Contact forces on a line: energy bounds for AAAABC with masses 1 : 2 : 1

Particles on a continuous line, at zero total momentum, have H = Σpᵢ²/2mᵢ − Σgᵢⱼ δ(xᵢ − xⱼ), with ħ = 1, masses m_A = 1, m_B = 2 and m_C = 1, and couplings g_AA = −1, g_AB = 4, g_AC = 1 and g_BC = 4. Like particles are bosons. Bound the bottom E of the spectrum of AAAABC, and test its stability.

Bounds given as decimals are rounded outwards (lower ones down, upper ones up), and decimal values of ε down. Percentages come from the printed numbers.

Pairs. If the kinetic energy is shared out as Σaᵢⱼpᵢⱼ², with pᵢⱼ conjugate to xᵢ − xⱼ, each attractive pair contributes at least −g²/4a. With μ the reduced mass, the naive a = 1/(10μ) drops the pairs' overall motion, and Hall and Post's a = (mᵢ + mⱼ)/(2μΣm) does not. Their optimized version also mixes spectators' momenta into each pᵢⱼ (particles are numbered alphabetically). Percentages are gaps to the best upper bound, relative to its size.
The attractive pairs AB, AC and BC get a = (3/20, 1/5, 3/20) and E ≥ 4 × (−80/3) + 4 × (−5/4) − 80/3 = −415/3 (429%), or a = (9/28, 2/7, 9/28) and E ≥ 4 × (−112/9) + 4 × (−7/8) − 112/9 = −1183/18 (151%). With p₁₅ = (p₁ − p₅)/2 − (141/412)(p₂ + p₃ + p₄) − (131/412)p₆, p₁₆ = (p₁ − p₆)/2 − (28/291)(p₂ + p₃ + p₄) − (23/291)p₅ and p₅₆ = (p₅ − p₆)/2 + (17/64)(p₁ + p₂ + p₃ + p₄), the shares can be a = (0.6130, 0.1832, 0.5388), rounded down, and E ≥ −38.99 (49%).

Orderings. Cut space into the orderings of the particles, and split each contact's g into shares y and y′ for the two orderings that meet there. In one ordering, give the particles numbers u that step up by y from left to right. Completing the squares |∂ᵢΨ + 2mᵢuᵢΨ|², with Σmu shifted to 0, absorbs those shares and leaves the energy ε = −2[Σmu² − (Σmu)²/Σm], so E ≥ min ε. One choice is y = g/2. Another is Barta's, 2mᵢuᵢ = −∂ᵢ ln ψ for ψ = exp(−Σκᵢⱼ|xᵢ − xⱼ|) with κ = μg, and then ε is ψ's local energy. Mirror images are counted together.
Here κ = −1/2 (AA), 8/3 (AB), 1/2 (AC) and 8/3 (BC).
ordering | ε for y = g/2 | 2mu from ψ | its ε
AAAABC | −143/7 | −5/3, −8/3, −11/3, −14/3, 8, 14/3 | −445/9
AAAACB | −83/7 | −5/3, −8/3, −11/3, −14/3, −2/3, 40/3 | −605/9
AAABAC | −35 | −5/3, −8/3, −11/3, 8/3, 2/3, 14/3 | −221/9
AAABCA | −35 | −5/3, −8/3, −11/3, 8/3, 11/3, 5/3 | −194/9
AAACAB | −125/7 | −5/3, −8/3, −11/3, −5/3, −11/3, 40/3 | −578/9
AAACBA | −215/7 | −5/3, −8/3, −11/3, −5/3, 8, 5/3 | −274/9
AABAAC | −223/7 | −5/3, −8/3, −8/3, 5/3, 2/3, 14/3 | −173/9
AABACA | −325/7 | −5/3, −8/3, −8/3, 5/3, 11/3, 5/3 | −146/9
AABCAA | −269/7 | −5/3, −8/3, −8/3, 8/3, 8/3, 5/3 | −137/9
AACAAB | −87/7 | −5/3, −8/3, −8/3, −8/3, −11/3, 40/3 | −569/9
AACABA | −285/7 | −5/3, −8/3, −8/3, −8/3, 8, 5/3 | −265/9
ABAAAC | −157/7 | −5/3, −8, 8/3, 5/3, 2/3, 14/3 | −301/9
ABAACA | −215/7 | −5/3, −8, 8/3, 5/3, 11/3, 5/3 | −274/9
ACAAAB | −61/7 | −5/3, −11/3, −5/3, −8/3, −11/3, 40/3 | −578/9
BAAAAC | −47/7 | −40/3, 11/3, 8/3, 5/3, 2/3, 14/3 | −605/9
Halving is limited by AABACA, where u = (0, −1/2, 3/2, 7/2, 4, 9/2) and E ≥ −2[213/4 − (29/2)²/7] = −325/7 (78%). Barta's choice is limited by AAAACB, and gives E ≥ −605/9 (157%).

Best shares. Maximizing min ε, with y + y′ ≥ g at each contact, is a convex problem, whose solution is rounded here. The last column compares its multipliers with the orderings' probabilities in the best one-term trial state, each rounded so that they add up to 1.
ordering | y | ε | probability
AAAABC | −0.5, −0.5, −0.5, 2.84, 1.43 | −27.82 | 0.065 / 0.041
AAAACB | −0.5, −0.5, −0.5, 1.23, 2.57 | −27.81 | 0.037 / 0.017
AAABAC | −0.5, −0.5, 1.96, 1.16, 1.25 | −27.91 | 0.076 / 0.072
AAABCA | −0.5, −0.5, 2.24, 1.7, −0.25 | −27.93 | 0.109 / 0.131
AAACAB | −0.5, −0.5, 0.59, −0.23, 3.19 | −27.81 | 0.042 / 0.020
AAACBA | −0.5, −0.5, 0.74, 2.3, 0.81 | −27.89 | 0.087 / 0.086
AABAAC | −0.5, 1.17, 2.04, −0.5, 1.42 | −27.92 | 0.067 / 0.076
AABACA | −0.5, 1.36, 1.76, 0.75, −0.42 | −27.82 | 0.103 / 0.138
AABCAA | −0.5, 1.55, 2, 0.25, −0.5 | −27.96 | 0.116 / 0.158
AACAAB | −0.5, 0.06, 0.41, −0.5, 3.32 | −27.84 | 0.040 / 0.021
AACABA | −0.5, 0.1, 0.26, 2.45, 0.68 | −27.76 | 0.086 / 0.090
ABAAAC | 0.44, 2.83, −0.5, −0.5, 1.45 | −27.87 | 0.046 / 0.043
ABAACA | 0.55, 2.64, −0.5, 0.9, −0.45 | −27.83 | 0.073 / 0.078
ACAAAB | −0.38, 0.94, −0.5, −0.5, 3.45 | −27.88 | 0.033 / 0.019
BAAAAC | 3.56, −0.5, −0.5, −0.5, 1.38 | −27.77 | 0.020 / 0.010
So E ≥ −27.96, and with six decimals in y, E ≥ −27.87 (6.6%, 0.1 s).

Upper bounds. The state exp(−Σ c × gap between neighbours) is continuous if each rate c depends only on the two groups that the gap separates, and an ordering then has weight Π1/c, as does its mirror image.
Barta's ψ has c = 5/3 (A|AAABC), 40/3 (B|AAAAC), 14/3 (C|AAAAB), 13/3 (AA|AABC), 29/3 (AB|AAAC), 16/3 (AC|AAAB), 38/3 (BC|AAAA), 8 (AAA|ABC) and 7 (AAB|AAC), and the weighted mean of its ε gives E ≤ −24.31. Rates (2.6, 11, 4.7, 5.4, 9.5, 6.2, 11, 8.3, 7.9) give −25.85, and a sum of six such terms gives −26.14 (11 s).

Result. The same method bounds the fragments, whose energies are the break-up thresholds. For the whole cluster, −27.87 ≤ E ≤ −26.14. The thresholds obey E(AAABC) ≥ −23.76, E(AABC) + E(AA) ≥ −18.68, E(AAAAB) ≥ −16.35 and E(AAAB) + E(AC) ≥ −13.68, and the rest are no lower than the last, so AAAABC is stable by at least 2.3.